Three gravitating masses, 1, 5 and 15

In the 3D continuum (ħ = 1), three particles with masses 1, 5 and 15 have
H = p₁²/2 + p₂²/10 + p₃²/30 − 5/r₁₂ − 15/r₁₃ − 75/r₂₃.
E is the bottom of the spectrum at zero total momentum.

Final and intermediate bounds are rounded outwards (lower ones down, upper ones up), with their coefficients rounded in the safe direction and the minima after the result to the nearest. Gaps come from the printed bounds.

1. Pairs. If the momentum k is conjugate to a separation r, then ak² − g/r is a hydrogen atom, so at least −g²/(4a). A sum of such terms is at least the sum of their minima. If each particle splits its kinetic energy equally among its pairs, they get a = 0.3, 4/15, 1/15, and E ≥ −(25/0.3 + 225/(4/15) + 5625/(1/15))/4 ≥ −21326.

2. Pairs at zero total momentum. Each of these momenta is conjugate to its pair's separation, and is squared using p₁ + p₂ + p₃ = 0:
k₁₂ = p₁, k₁₂² = p₁²
k₁₃ = 1.01p₁ + p₃/100, k₁₃² = 1.01p₁² + 0.0101p₂² − p₃²/100
k₂₃ = 0.72p₂ − 0.28p₃, k₂₃² = −0.2016p₁² + 0.72p₂² + 0.28p₃²
The kinetic energy is at least 0.126k₁₂² + 0.396k₁₃² + 0.133k₂₃², term by term:
p₁²: 0.126 + 1.01·0.396 − 0.2016·0.133 ≤ 1/2
p₂²: 0.0101·0.396 + 0.72·0.133 ≤ 0.1
p₃²: −0.01·0.396 + 0.28·0.133 ≤ 1/30
So E ≥ −(25/0.126 + 225/0.396 + 5625/0.133)/4 ≥ −10765.

3. Local energy. The positive ψ = exp(−25r₁₂/6 − 225r₁₃/16 − 1125r₂₃/4) cancels every 1/r, and by Barta's inequality E is at least the least value of
Hψ/ψ = −125/12 − 3375/32 − 84375/8 − (1875/32)·cos θ₁ − (1875/8)·cos θ₂ − (16875/64)·cos θ₃,
where θᵢ is the triangle's angle at i. With unit vectors eᵢ along the opposite sides, taken round the triangle, Σ wᵢ cos θᵢ = w₁w₂w₃(Σ 1/wᵢ² − |Σ eᵢ/wᵢ|²)/2. Here that vector's length is at least 32/1875 − 64/16875 − 8/1875 ≥ 0, so the cosine terms are largest on a line with particle 1 in the middle, where they give 16875/64 + 1875/8 − 1875/32 = 28125/64. So E ≥ −11103.

4. A trial state. Any state's mean energy bounds E from above. Put r₁₂ = x + y, r₁₃ = x + z, r₂₃ = y + z, with volume r₁₂r₁₃r₂₃ dx dy dz. For the weight exp(−αx − βy − γz), let Π = αβγ. In units of 1/Π³, the overlap (the integral of 1) is 2(α + β + γ)(αβ + αγ + βγ) − 4Π, and the integral of 1/r₁₂ is 2α²β² + (α + β + γ)Π. By parts, ψ = e^(−F) has ⟨p²⟩ = ⟨∇²F⟩/2. Take ψ = exp(−r₁₃/2 − 13r₂₃/2).
ψ² has (α, β, γ) = (1, 13, 14), Π = 182 and overlap 2·28·209 − 4·182 = 10976. 1/r₁₂ gives 2·13² + 5096 = 5434, 1/r₁₃ gives 2·14² + 5096 = 5488 and 1/r₂₃ gives 2·182² + 5096 = 71344.
Then p₁² gives (1/2)·5488 = 2744, p₂² gives (13/2)·71344 = 463736 and p₃² gives (1/2)·5488 + (13/2)·71344 = 466480. The kinetic energy is (1/2)·2744 + 0.1·463736 + (1/30)·466480 = 949424/15 and the net attraction is 5·5434 + 15·5488 + 75·71344 = 5460290.
Multiplying the exponents by λ gives ⟨H⟩ ≤ 5.76667λ² − 497.475λ. At λ ≈ 43.13, E ≤ −497.475²/(4·5.76667) ≤ −10728.

Result: −10765 ≤ E ≤ −10728. Relative to the trial state's total binding, 10728, the gaps are 98.8% (equal shares), 0.34% (tuned shares) and 3.5% (local energy). A large basis gives −10737 (uncertified), 28 above the lower bound and 9 below the upper.

In the trial state at λ = 43.13, ⟨p₁²⟩ ≈ 465.049, ⟨p₂²⟩ ≈ 78593.3 and ⟨p₃²⟩ ≈ 79058.4. The pair terms of step 2 then average:
12: 0.126·465.049 − 5·21.3528 ≈ −48, against the minimum −50
13: 0.396·472.908 − 15·21.5650 ≈ −136, against the minimum −142
23: 0.133·78629.8 − 75·280.345 ≈ −10568, against the minimum −10573